Density-matrix bounds for H₂PNH⁻ as the orbital space grows

The model geometry is Cs, with these bond lengths in Å: P–N 1.66; N–H1 1.02; P–H2, P–H3 1.48. Angles: H2–P–N 107°, H1–N–P 103°. Dihedral: H2–P–N–H1 134°. H(M) is the Coulomb Hamiltonian of 10 electrons in the 5 highest filled orbitals of restricted Hartree–Fock/cc-pVDZ and the first M − 5 of their MP2 natural virtual orbitals, with 8 inner orbitals (7 a′, 1 a″) kept full. This finite model is defined by its integrals in double precision, and its lower bounds say nothing about the continuum.

Orbitals (Cs labels; main atomic weights; outer means beyond the valence shells):
1 (a′): σ(P–N, N–H1); N 2p 48%, H1 1s 22%
2 (a″): σ(P–H); H2/H3 1s 46%, P 3p 44%
3 (a′): σ(P–N, P–H); N 2p 38%, P 3p 35%
4 (a″): on N; N 2p 78%, H2/H3 1s 18%
5 (a′): π*(P–N); P 3p 43%, N 2p 34%
6 (a″): mixed; P 3p 45%, H2/H3 1s 23%, non-valence 19%
7 (a′): σ*(P–N); P 3p 42%, N 2p 28%, non-valence 18%
8 (a′): σ*(N–H1); N 2p 26%, H1 1s 21%, non-valence 33%
9 (a″): outer
10 (a′): partly outer
11 (a′): outer

E(M) is its lowest singlet eigenvalue, in millihartree (mEh) from the Hartree–Fock determinant Φ, at −396.8569 hartree. How tight are the lower bounds at M = 6, 7, 8, 10 and 11, and does a bound for one space hold in the next?

Energy bounds are rounded outwards (lower ones down, upper ones up), and the tabulated MP2, CCSD and CCSD(T) energies towards E. The gaps and percentages that follow come from the printed numbers, and are rounded up where marked ≤.

⟨H⟩ is linear in the one- and two-electron density matrices (the moments), so its minimum under conditions that every state obeys is a lower bound, here certified in interval arithmetic. The minimizing moments are called the optimum. With annihilators a, occupations n = a†a and their total N, ⟨B†B⟩ ≥ 0 for any linear combination B of monomials aa (D), a†a† (Q) or a†a (G). For aaa (T1) or a†aa (T2), the three-electron terms cancel in ⟨B†B + BB†⟩ ≥ 0. The moments are spin-invariant, and obey the sum rules ⟨X(N − 10)⟩ = ⟨XS_z⟩ = 0 for X = 1 or a†a.

The MP2 occupations of orbitals 6 to 11 are 0.032, 0.026, 0.019, 0.010, 0.010, 0.0088. Full CI gives the trial states Ψ, which are numerically exact.
M | determinants | totally symmetric singlet functions | distinct moments | E ≤
6 | C(6,5)² = 36 | 12 | 201 | −12.3109
7 | C(7,5)² = 441 | 104 | 353 | −37.9641
8 | C(8,5)² = 3,136 | 606 | 583 | −64.9424
10 | C(10,5)² = 63,504 | 9,772 | 1,358 | −88.92
11 | C(11,5)² = 213,444 | 30,632 | 1,969 | −102.47

Lower bounds, each with its gap over the correlation energy −E(M) and its seconds (– was not run):
M | DQ | DQG | DQG+T1 | DQG+T1+T2
6 | −12.3110 (≤ 0.00082%, 0.07) | −12.3110 (≤ 0.00082%, 0.2) | −12.3110 (≤ 0.00082%, 0.2) | −12.3110 (≤ 0.00082%, 0.7)
7 | −122.6 (223%, 0.1) | −39.349 (3.6%, 0.2) | −39.039 (2.8%, 0.7) | −38.0187 (0.14%, 3.6)
8 | −385 (493%, 0.3) | −69.22 (6.6%, 0.7) | −67.45 (3.9%, 1.4) | −65.1178 (0.27%, 11)
10 | −814 (815%, 1.8) | −108.44 (22%, 3.1) | −96.68 (8.7%, 8.5) | –
11 | −1200 (1071%, 5.5) | −125.7 (23%, 7.6) | −112.18 (9.5%, 20) | –
At M = 6 there are only two holes, for which Q is exact.

At M = 7 (moments are uncertified), the DQG optimum violates T2, for example on orbitals 1 [σ(P–N, N–H1)], 3 [σ(P–N, P–H)], 5 [π*(P–N)] and 7 [σ*(P–N)]. Take B₁ = a†₇↓a₅↑a₁↑, B₂ = a†₇↓a₅↑a₃↑ and B₃ = a†₅↓a₇↑a₅↑ (braces are anticommutators).
rounded mean of | Ψ | DQG
{B₁†, B₁} = n₁↑n₅↑(1−n₇↓) + (1−n₁↑)(1−n₅↑)n₇↓ = n₇↓ + n₁↑n₅↑ − n₁↑n₇↓ − n₅↑n₇↓ | 0.98358 | 0.98275
{B₂†, B₂} = n₃↑n₅↑(1−n₇↓) + (1−n₃↑)(1−n₅↑)n₇↓ | 0.98200 | 0.98209
{B₃†, B₃} = n₅↑(1−n₅↓)n₇↑ + (1−n₅↑)n₅↓(1−n₇↑) | 0.00093 | 0.00057
{B₁†, B₂} = [n₅↑(1−n₇↓) − (1−n₅↑)n₇↓]a†₁↑a₃↑ = (n₅↑ − n₇↓)a†₁↑a₃↑ | −0.00137 | −0.00109
{B₁†, B₃} = [n₅↑ + (1−n₅↑)]a†₁↑a†₅↓a₇↓a₇↑ = a†₁↑a†₅↓a₇↓a₇↑ | 0.02019 | 0.02159
{B₂†, B₃} = [n₅↑ + (1−n₅↑)]a†₃↑a†₅↓a₇↓a₇↑ = a†₃↑a†₅↓a₇↓a₇↑ | 0.02042 | 0.01828
For B = B₁ + B₂ − 37B₃, the last column gives ⟨B†B + BB†⟩ = 0.98275 + 0.98209 + 1369×0.00057 − 2×0.00109 − 74×0.02159 − 74×0.01828 = −0.20739, against 0.23087 in Ψ. Alone, this 3×3 block gives E ≥ −39.324, closing 1.8% of the gap.

At M = 8, the DQG optimum violates T1, for example on orbitals 1 [σ(P–N, N–H1)], 3 [σ(P–N, P–H)], 4 [on N], 5 [π*(P–N)] and 8 [σ*(N–H1)]. Take B₁ = a₈↑a₄↓a₃↑, B₂ = a₈↑a₅↑a₄↓ and B₃ = a₈↑a₄↓a₁↑.
rounded mean of | Ψ | DQG
{B₁†, B₁} = n₃↑n₄↓n₈↑ + (1−n₃↑)(1−n₄↓)(1−n₈↑) = 1 − n₃↑ − n₄↓ − n₈↑ + n₃↑n₄↓ + n₃↑n₈↑ + n₄↓n₈↑ | 0.0074 | 0.0061
{B₂†, B₂} = n₄↓n₅↑n₈↑ + (1−n₄↓)(1−n₅↑)(1−n₈↑) | 0.0071 | 0.0061
{B₃†, B₃} = n₁↑n₄↓n₈↑ + (1−n₁↑)(1−n₄↓)(1−n₈↑) | 0.0031 | 0.0026
{B₁†, B₂} = −[n₄↓n₈↑ − (1−n₄↓)(1−n₈↑)]a†₃↑a₅↑ = (1 − n₄↓ − n₈↑)a†₃↑a₅↑ | −0.0006 | −0.0013
{B₁†, B₃} = [n₄↓n₈↑ − (1−n₄↓)(1−n₈↑)]a†₃↑a₁↑ = −(1 − n₄↓ − n₈↑)a†₃↑a₁↑ | 0.0022 | 0.0025
{B₂†, B₃} = −[n₄↓n₈↑ − (1−n₄↓)(1−n₈↑)]a†₅↑a₁↑ = (1 − n₄↓ − n₈↑)a†₅↑a₁↑ | 0.0030 | 0.0033
For B = B₁ + B₂ − 2B₃, the last column gives ⟨B†B + BB†⟩ = 0.0061 + 0.0061 + 4×0.0026 − 2×0.0013 − 4×0.0025 − 4×0.0033 = −0.0032, against 0.0049 in Ψ. Alone, this 3×3 block gives E ≥ −69.20, closing 0.5% of the gap.

At M = 8, the DQG optimum violates T2, for example on orbitals 1 [σ(P–N, N–H1)], 3 [σ(P–N, P–H)], 5 [π*(P–N)], 6 [mixed] and 8 [σ*(N–H1)]. Take B₁ = a†₆↓a₈↑a₃↑, B₂ = a†₆↓a₈↑a₅↑ and B₃ = a†₆↓a₈↑a₁↑.
rounded mean of | Ψ | DQG
{B₁†, B₁} = n₃↑(1−n₆↓)n₈↑ + (1−n₃↑)n₆↓(1−n₈↑) = n₆↓ − n₃↑n₆↓ + n₃↑n₈↑ − n₆↓n₈↑ | 0.0082 | 0.0063
{B₂†, B₂} = n₅↑(1−n₆↓)n₈↑ + (1−n₅↑)n₆↓(1−n₈↑) | 0.0073 | 0.0061
{B₃†, B₃} = n₁↑(1−n₆↓)n₈↑ + (1−n₁↑)n₆↓(1−n₈↑) | 0.0030 | 0.0018
{B₁†, B₂} = [(1−n₆↓)n₈↑ − n₆↓(1−n₈↑)]a†₃↑a₅↑ = −(n₆↓ − n₈↑)a†₃↑a₅↑ | 0.0007 | 0.0014
{B₁†, B₃} = [(1−n₆↓)n₈↑ − n₆↓(1−n₈↑)]a†₃↑a₁↑ = −(n₆↓ − n₈↑)a†₃↑a₁↑ | 0.0023 | 0.0021
{B₂†, B₃} = [(1−n₆↓)n₈↑ − n₆↓(1−n₈↑)]a†₅↑a₁↑ = −(n₆↓ − n₈↑)a†₅↑a₁↑ | −0.0031 | −0.0031
For B = B₁ − B₂ − 2B₃, the last column gives ⟨B†B + BB†⟩ = 0.0063 + 0.0061 + 4×0.0018 − 2×0.0014 − 4×0.0021 − 4×0.0031 = −0.0040, against 0.0045 in Ψ. Alone, this 3×3 block gives E ≥ −69.20, closing 0.5% of the gap.

At M = 10, the DQG optimum violates T1, for example on orbitals 2 [σ(P–H)], 6 [mixed] and 9 [outer]. For B = a₉↑a₆↑a₂↑, {B†, B} = n₂↑n₆↑n₉↑ + (1−n₂↑)(1−n₆↑)(1−n₉↑) = 1 − n₂↑ − n₆↑ − n₉↑ + n₂↑n₆↑ + n₂↑n₉↑ + n₆↑n₉↑ has the mean 0.001 in Ψ, but −0.002 in that optimum. Alone, this inequality gives E ≥ −108.30, closing 0.7% of the gap.

The best bounds enclose the fall in E at each step. The last two columns name the first trial state that lies below the smaller space's lower bound.
step | at least | at most | undercuts DQG | undercuts DQ
6 → 7 | −12.3110 − (−37.9641) = 25.6531 | −12.3109 − (−38.0187) = 25.7078 | M = 7 | M = 7
7 → 8 | −38.0187 − (−64.9424) = 26.9237 | −37.9641 − (−65.1178) = 27.1537 | M = 8 | none here
8 → 10 | −65.1178 − (−88.92) = 23.8022 | −64.9424 − (−96.68) = 31.7376 | M = 10 | none here
10 → 11 | −96.68 − (−102.47) = 5.79 | −88.92 − (−112.18) = 23.26 | none here | none here
So a bound does not carry over: the best one for M = 6, 7, 8 or 10 is provably false in the next space.

Floating-point approximations, and the side of E(M) on which the bounds put them:
M | MP2 | CCSD | CCSD(T)
6 | −8.7 above | −12.3110 undecided | −12.3110 undecided
7 | −31.2 above | −37.33 above | −37.817 above
8 | −59.6 above | −64.04 above | −64.69 above
10 | −78.7 above | −87.72 above | −88.55 above
11 | −89.5 above | −101.04 above | −102.04 above
With all 34 virtual orbitals, MP2 gives −197.3.